Bottom of the lowest band, from local energies, in a body-centred tetragonal lattice with space group I4₁/amd

A particle in the infinite continuum has H = −∇² + V, where

V = 0.5 C₁
C₁ = cos x cos z − sin y sin z

The coordinates are the phases bᵢ·r of the conventional cell's reciprocal basis, so ∇² = ∂x² + ∂y² + 0.25∂z², with energies in units of ħ²b₁²/2m. Reciprocal vectors G = (h, j, l) have integer entries with h + j + l even, and |G|² = h² + j² + 0.25l². Bound the least energy E₀, which is measured from V's mean.

Bounds are rounded outwards (lower ones down, upper ones up). Percentages come from the printed numbers.

Term by term V ≥ −(0.5×2) = −1, and subdividing the cell proves V ≥ v = −0.708. To improve on E₀ ≥ −0.708, write H = (∇ + ∇S)†·(∇ + ∇S) + ε, with S real and periodic. Here ε = V + ∇²S − |∇S|² is the local energy of exp(−S). The first term is nonnegative and annihilates exp(−S), so min ε ≤ E₀ ≤ max ε (Barta).

Build S from C₁. Each symmetrized wave C below has −∇²C = tC, so its coefficient in ∇Cᵢ·∇Cⱼ is that in CᵢCⱼ times (tᵢ + tⱼ − t)/2.

wave | t | size at most
C₁ | 1.25 | 2
C₂ = cos x sin y sin 2z | 3 | 1
C₃ = cos 2x − cos 2y | 4 | 2
C₄ = cos 2x cos 2z + cos 2y cos 2z | 5 | 2

C₁² = 1/2 − C₂ + (1/4) C₃ + (1/4) C₄, so |∇C₁|² = 5/8 + (1/4) C₂ − (3/16) C₃ − (5/16) C₄

For S = s₁C₁, ε has mean −0.625 s₁², and its terms include C₁ times 0.5 − 1.25 s₁.

The coefficient 0.4 would make ∇²S cancel V. Taking just that, S = 0.4 C₁ gives
ε = −0.1 − 0.04 C₂ + 0.03 C₃ + 0.05 C₄.
The waves add up to at most 0.20000 in size, so E₀ ≥ −0.3000.

Tuned for the true minimum, S = 0.33 C₁ gives
ε = −0.0680625 + 0.0875 C₁ − 0.027225 C₂ + 0.02041875 C₃ + 0.03403125 C₄.
Subdivision proves −0.1623 ≤ ε ≤ 0.124 everywhere.

Since min ε is concave in S, it can be maximized numerically, and then proved by subdivision. The listed waves join S in order of their terms' sizes in the last ε above. The shortfall is measured from the upper end of −0.0951289 ≤ E₀ ≤ −0.0951288, which Ritz's method and a Schur complement give in 798 fully symmetric functions (the ground state is positive, so it has that symmetry).

waves in S | rounded coefficient of C₁ | E₀ ≥ | relative shortfall | time
C₁ | 0.33 | −0.1622 | 71% | 40 ms
+ C₃, C₄ | 0.37 | −0.1109 | 17% | 0.7 s
+ C₂ | 0.38 | −0.1051 | 10% | 0.6 s
+ 4 more from the previous row's ε | 0.39 | −0.0973 | 2.3% | 0.6 s
+ 8 more from the previous row's ε | 0.39 | −0.09542 | 0.31% | 0.7 s
+ 16 more from the previous row's ε | 0.39 | −0.095156 | 0.029% | 1.5 s

Add one wave to C₁ and optimize again. C₂ with a rounded coefficient of 0.023 gives E₀ ≥ −0.1603 (removing 2.8% of the shortfall) and C₄ with 0.0057 gives −0.1385 (35%). C₃ removes little or nothing.

Second-order perturbation theory gives −0.5²×(1/2)/1.25 ≈ −0.1000, which is provably too low, by about 5.1% of |E₀|.